Lowest level of a polyomino of 15 squares with free and hard walls

· · A · · · · ·
B C D · E F G ·
H I J K L M N O

In the union of these 15 unit squares, a particle has the energy ∫|∇ψ|² + ∮αψ², so that ∂ψ/∂n + αψ = 0 on the boundary. Here α = ∞ (hard, ψ = 0) along the bottom of HIJKLMNO, the top of BC and the top of A; and α = 0 (free, or Neumann) on every other wall. Bound the lowest eigenvalue λ, in the continuum. How does λ respond to a change of one wall?

Bounds are rounded outwards (lower ones down, upper ones up). Gaps come from the printed bounds.

Along a straight run of squares, the energy per unit probability is at least the lowest level of an interval with the same length and end coefficients.

direction | runs | length | α at the ends | level ≥
along x | A | 1 | 0, 0 | 0
along x | BCD, EFG | 3 | 0, 0 | 0
along x | HIJKLMNO | 8 | 0, 0 | 0
along y | ADJ | 3 | ∞, ∞ | 1.096
along y | BH, CI | 2 | ∞, ∞ | 2.467
along y | EL, FM, GN | 2 | 0, ∞ | 0.616
along y | K, O | 1 | 0, ∞ | 2.467

No square's two runs are cheaper than E's, so slicing gives λ ≥ 0.616.

From above, try a piecewise bilinear ψ with these corner values:

 ·  ·  0  0  ·  ·  ·  ·  ·
 0  0  0  0 17 17 17 17  ·
 0  0  0  1  9 12 12  9  3
 0  0  0  0  0  0  0  0  0

Summed over A to O, ∫|∇ψ|² = (0 + 0 + 0 + 4 + 276 + 150 + 276 + 0 + 0 + 4 + 310 + 684 + 864 + 684 + 306)/6 = 593 and ∫ψ² = (0 + 0 + 0 + 4 + 6942 + 7644 + 6942 + 0 + 0 + 4 + 364 + 1332 + 1728 + 1332 + 468)/36 = 2230/3. So λ ≤ 1779/2230 ≤ 0.7978.

Hersch's method gives each shared edge its own number p, and adds p∫ψ² over that edge to the energy on one side and −p∫ψ² on the other, which changes nothing in total. Each square then separates into intervals with these Robin coefficients at their ends (α at walls), and λ is at least the lowest square's level. The table gives each interval's two coefficients and its ground state, with rounded constants and coordinates measured within the square, and adds up the exact levels, each rounded down.

square | x ends: ground state | y ends: ground state | level ≥
A | (0, 0): 1 | (−0.75, ∞): sin(0.845(1−y)) | 0.713
B | (0, −1.1): cosh(1.28x) | (−0.05, ∞): sin(1.54(1−y)) | −1.647 + 2.366 = 0.719
C | (1.1, −1.56): cosh(1.58x + 0.86) | (0.41, ∞): sin(1.80(1−y)) | −2.509 + 3.223 = 0.714
D | (1.56, 0): cos(1.00(1−x)) | (−0.6, 0.75): sinh(0.535(1−y) + 0.89) | 1.001 − 0.286 = 0.715
E | (0, −0.06): cosh(0.247x) | (1.05, 0): cos(0.876(1−y)) | −0.062 + 0.766 = 0.704
F | (0.06, 0.04): cos(0.315x − 0.19) | (0.77, 0): cos(0.779(1−y)) | 0.099 + 0.607 = 0.706
G | (−0.04, 0): cosh(0.201(1−x)) | (1.02, 0): cos(0.867(1−y)) | −0.041 + 0.750 = 0.709
H | (0, −1.19): cosh(1.36x) | (∞, 0.05): sin(1.60y) | −1.846 + 2.566 = 0.720
I | (1.19, −0.96): sinh(0.922x + 1.0) | (∞, −0.41): sin(1.26y) | −0.851 + 1.575 = 0.724
J | (0.96, −1.65): cosh(1.68x + 0.65) | (∞, 0.6): sin(1.88y) | −2.828 + 3.533 = 0.705
K | (1.65, −1.34): sinh(1.32x + 1.1) | (∞, 0): sin(πy/2) | −1.740 + 2.467 = 0.727
L | (1.34, −0.03): cos(0.931x − 0.96) | (∞, −1.05): sinh(0.389y) | 0.867 − 0.152 = 0.715
M | (0.03, 0.03): cos(0.244x − 0.12) | (∞, −0.77): sin(0.812y) | 0.059 + 0.659 = 0.718
N | (−0.03, 1.15): cos(0.882x + 0.034) | (∞, −1.02): sinh(0.245y) | 0.778 − 0.061 = 0.717
O | (−1.15, 0): cosh(1.32(1−x)) | (∞, 0): sin(πy/2) | −1.756 + 2.467 = 0.711

Hence λ ≥ 0.704, set by E. Subdividing tightens this. Each row below uses the optimal p on its grid for the lower bound, and Rayleigh–Ritz with piecewise biquadratic functions for the upper one. Graded parts grow as 1:3:5:… from both ends.

parts per side | numbers p | functions | lower | upper | gap/upper | time
1 | 18 | 60 | 0.709 | 0.731 | 3.0% | 9 ms
2 equal | 96 | 242 | 0.716 | 0.727 | 1.5% | 30 ms
4 graded | 432 | 966 | 0.7220 | 0.7250 | 0.41% | 50 ms
8 graded | 1824 | 3854 | 0.72379 | 0.72456 | 0.11% | 0.2 s
16 graded | 7488 | 15390 | 0.72429 | 0.72450 | 0.029% | 1.2 s

With a single wall changed, the same two methods give these enclosures of λ, for seven of the twelve walls.

wall | α | lower | upper
bottom of HIJKLMNO | ∞ → 0 | 0.04383 | 0.04396
top of BC | ∞ → 0 | 0.7220 | 0.7224
top of A | ∞ → 0 | 0.7229 | 0.7236
right of AD | 0 → ∞ | 0.7255 | 0.7261
right of G | 0 → ∞ | 0.9869 | 0.9881
left of BH | 0 → ∞ | 0.7241 | 0.7246
right of O | 0 → ∞ | 0.7342 | 0.7347